Effective mass along ∇x from the ground state's density, in a square lattice with plane group p4gm

In the infinite continuum, H = −∇² + (∇²√ρ)/√ρ has ground state √ρ, where

ρ = 1 − 0.35 C₁
C₁ = sin 4x sin y − sin x sin 4y

For small k along ∇x the lowest band is φ|k|². Bound φ = m/m*, which is also a mean-field condensate's superfluid fraction at this density.

Bounds are rounded outwards (lower ones down, upper ones up). Percentages come from the printed numbers.

For periodic u, the state √ρ exp(iκ(x + u)) has energy κ²J, where J = ⟨ρ|∇(x + u)|²⟩ is a mean over the cell. The best u is exact to order κ², so φ = min J. Subdividing the cell proves 0.34 ≤ ρ ≤ 1.66, so φ ≥ 0.34. By Cauchy–Schwarz, any conserved current also gives a lower bound. A uniform one gives φ ≥ 1/⟨1/ρ⟩ ≥ 0.93, and straight streamlines (Leggett) the mean of each line's harmonic mean, φ ≥ 0.93. At fixed x, ρ averages to 1, so no u(x) improves on φ ≤ 1.

Any u has a residual r = ∇·ρ∇(x + u), and correcting it would lower J by exactly ⟨r (−∇·ρ∇)⁻¹ r⟩. Replacing ρ there by its extremes puts the minimum between J − R/0.34 and J − R/1.66, where R = ⟨r (−∇²)⁻¹ r⟩. These ten waves are needed, with −∇²f = tf:

wave | t | mean square
f₁ = cos 4x sin y | 17 | 1/4
f₂ = cos x sin 4y | 17 | 1/4
f₃ = sin 2x | 4 | 1/2
f₄ = sin 3x cos 3y | 18 | 1/4
f₅ = sin 5x cos 3y | 34 | 1/4
f₆ = sin 3x cos 5y | 34 | 1/4
f₇ = sin 5x cos 5y | 50 | 1/4
f₈ = sin 8x | 64 | 1/2
f₉ = sin 8x cos 2y | 68 | 1/4
f₁₀ = sin 2x cos 8y | 68 | 1/4

∇x·∇C₁ = 4 f₁ − f₂. So u = 0 has r = −1.4 f₁ + 0.35 f₂ and R = 1.4²×(1/4)/17 + 0.35²×(1/4)/17 ≈ 0.03063, giving 0.909 ≤ φ ≤ 0.982, which gains nothing from below. Next vary u in f₁ and f₂.

−∇·(C₁∇f₁) = (9/4) f₄ − (17/4) f₅ − (17/4) f₆ + (25/4) f₇ + 8 f₈ − (17/2) f₉
−∇·(C₁∇f₂) = −(1/2) f₃ + (9/4) f₄ + (17/4) f₅ − (17/4) f₆ − (25/4) f₇ + (17/2) f₁₀

With coefficients c₁ and c₂, J = 1 + 0.7 c₁ − 0.175 c₂ + 4.25 c₁² + 4.25 c₂². Near its minimum, u = −0.082 f₁ + 0.021 f₂ has J ≈ 0.96938 and
r = −0.006 f₁ − 0.007 f₂ − 0.003675 f₃ − 0.0480375 f₄ + 0.1532125 f₅ + 0.0907375 f₆ − 0.2253125 f₇ − 0.2296 f₈ + 0.24395 f₉ + 0.062475 f₁₀.
Then R ≈ 0.00117 (its largest parts being 35% from f₈, 22% from f₇ and 19% from f₉), so 0.9659 ≤ φ ≤ 0.9687. The best u has the symmetry of ∇x·∇ρ, and all such waves up to a cutoff give:

symmetrized waves in u | J ≤ | φ ≥ | φ ≤ | width/(1 − φ) | time
14 with t ≤ 17 | 0.9694 | 0.9659 | 0.9687 | 8.8% | 4 ms
32 with t ≤ 40 | 0.9692 | 0.9663 | 0.9686 | 7.2% | 1 ms
71 with t ≤ 89 | 0.96812 | 0.96793 | 0.96808 | 0.47% | 2 ms
158 with t ≤ 200 | 0.9680438 | 0.9680396 | 0.9680429 | 0.010% | 11 ms
351 with t ≤ 445 | 0.96804192 | 0.96804186 | 0.96804191 | 0.00016% | 0.2 s

So 1.03301312 ≤ m*/m ≤ 1.03301318. Second order in ρ − 1 gives 1 − 0.03063, which is provably too high, by about 4.2% of 1 − φ.

Changing the modulation gives:

ρ | second order | certified φ
1 − 0.175 C₁ | 0.9923 | [0.9922, 0.9923]